Delsarte–Yudin and Cohn–Woo three-point bounds for 25 axes on ℝP⁵ with the Riesz repulsion 1/√r

N = 25 undirected axes in ℝ⁶ act as classical particles. Two at an angle θ have the distance r = sin θ. The energy E sums 1/√r over all 300 pairs, and E₀ is its minimum.

Bounds are rounded outwards (lower ones down, upper ones up). The percentages that pairs and triples leave or close come from the printed bounds.

With t = cos²θ, a pair has f(t) = 1/(1 − t)^(1/4). The zonal polynomials of ℝP⁵ are P₁ = (6t − 1)/5, P₂ = (80t² − 48t + 3)/35, P₃ = (112t³ − 120t² + 30t − 1)/21, P₄ = (2304t⁴ − 3584t³ + 1680t² − 240t + 5)/165, … By the addition theorem, each structure factor S_k = 1 + (2/25) Σ_pairs P_k(t) is a sum of squares. For h = Σ c_k P_k,
E = 312.5 c₀ − 12.5 h(1) + Σ_pairs (f − h) + 12.5 Σ_(k≥1) c_k S_k,
so E₀ ≥ 312.5 c₀ − 12.5 h(1) if h ≤ f and c₁, c₂, … ≥ 0.

Where should h touch f? The uniform moments are ⟨t^j⟩ = 1/6, 1/16, 1/32, … If S₁ to S_m vanished, a particle's 24 partners would have Σ t^j = 25⟨t^j⟩ − 1 = 19/6, 9/16, −7/32, … up to j = m. Rule m, the Gauss or Radau quadrature for these sums, puts w partners at each root t of a polynomial. As f's derivatives are nonnegative, its Hermite interpolant there is an h ≤ f. Each has c_k ≥ 0, and proves E₀ ≥ 12.5 Σ w f. The last column is the rule's own 1 + Σ w P_(m+1)(t), which no real configuration can make negative. All entries are calculated from the unrounded t and w.
m | polynomial | t (w) | f(t) | lower bound | S_(m+1)
1 | 144t − 19 | 0.132 (24) | 1.036 | 310.802 | −0.33
2 | t(152t − 27) | 0 (6.17), 0.178 (17.83) | 1.000, 1.050 | 311.1657 | 1.7
At m = 3, 320t² + 648t − 93 has a root outside (0, 1). Rule 2 has S₄ = 0.93, S₅ = 0.66, S₆ = 1.4, S₇ = 0.72, S₈ = 1.1, and nothing negative up to k = 14, so by duality those degrees add nothing.

For an explicit h of degree 2, round the nodes to 0, 0.2, 0.2 (doubled where h is tangent). Calculated unrounded and shown to 6 decimals, f's divided differences are
order 0: 1, 1.057371, 1.057371
order 1: 0.286856, 0.330429
order 2: 0.217861
h = 1 + 0.286856t + 0.217861t(t − 0.2)
= 1 + 0.243284t + 0.217861t²
= 1.054164 + 0.311667 P₁ + 0.095314 P₂.
Here f − h = t(t − 0.2)² f⁽³⁾(ξ)/6 ≥ 0, h(1) = 1.461145 and E₀ ≥ 311.161.

Could real particles follow rule 2? Call its shells A, B. The polynomials ℓ_a = Σ ℓ_ak P_k that are 1 on shell a and 0 on the others are 0.0617 − 4.6914 P₁, 0.9383 + 4.6914 P₁. Sums of their products would be uniform averages, so a pair in shell c, at t, would carry 25 Σ ℓ_ak ℓ_bk P_k(t)/n_k − ℓ_a(1)δ_bc − ℓ_b(1)δ_ac triangles with the other sides a and b, where n_k = 1, 20 counts harmonics. The table uses the unrounded t and ℓ.
ab on c | Gram determinant (best signs) | count
AA on A | 1 | 3.852
AB on A | 0.822 | 1.321
BB on A | 0.645 | 16.507
AA on B | 0.822 | 0.457
AB on B | 0.645 | 5.716
BB on B | 0.617 | 11.112
The counts aren't all integers.

For three distinct particles x, y, z let u = x·y, v = x·z, p = y·z − uv and q = (1 − u²)(1 − v²). The zonal polynomials of the azimuths about x become Q₀ = 1, Q₁ = p, Q₂ = (5p² − q)/4, Q₃ = (7p³ − 3pq)/4, Q₄ = (21p⁴ − 14p²q + q²)/8, Q₅ = (33p⁵ − 30p³q + 5pq²)/8, … Averaged over triples, for i, j of the parity of k, M_k[i, j] = 23⟨u^i v^j Q_k⟩ + ⟨u^(i+j) (1 − u²)^k⟩ is positive semidefinite, by the same addition theorem, and the Gram determinant requires q ≥ p². A semidefinite program adds this up to total degree D, and interval arithmetic verifies its bound.
D | moments | nearest shells t (w) with w > 0.06, uncertified | lower bound | seconds
8 | 14 | 0 (6.2), 0.18 (17.8) | no gain | 0.1
12 | 33 | 0 (6.2), 0.18 (17.8) | no gain | 0.5
16 | 63 | 0 (6.2), 0.18 (17.8) | no gain | 1.5
20 | 107 | 0 (6.2), 0.18 (17.8) | no gain | 3.5

The best of 1000 numerical descents has, numerically, 9 kinds of site, with t from 0.002 to 0.277. Its verified energy gives 311.1657 ≤ E₀ ≤ 311.1989. Random positions average 317.953, so the correlation energy (the amount that the upper bound saves) is 6.754. Pairs alone leave 0.49% of the correlation energy. Triples close 0% of that at D = 8, 0% at D = 12, 0% at D = 16 and 0% at D = 20, leaving 0.49%.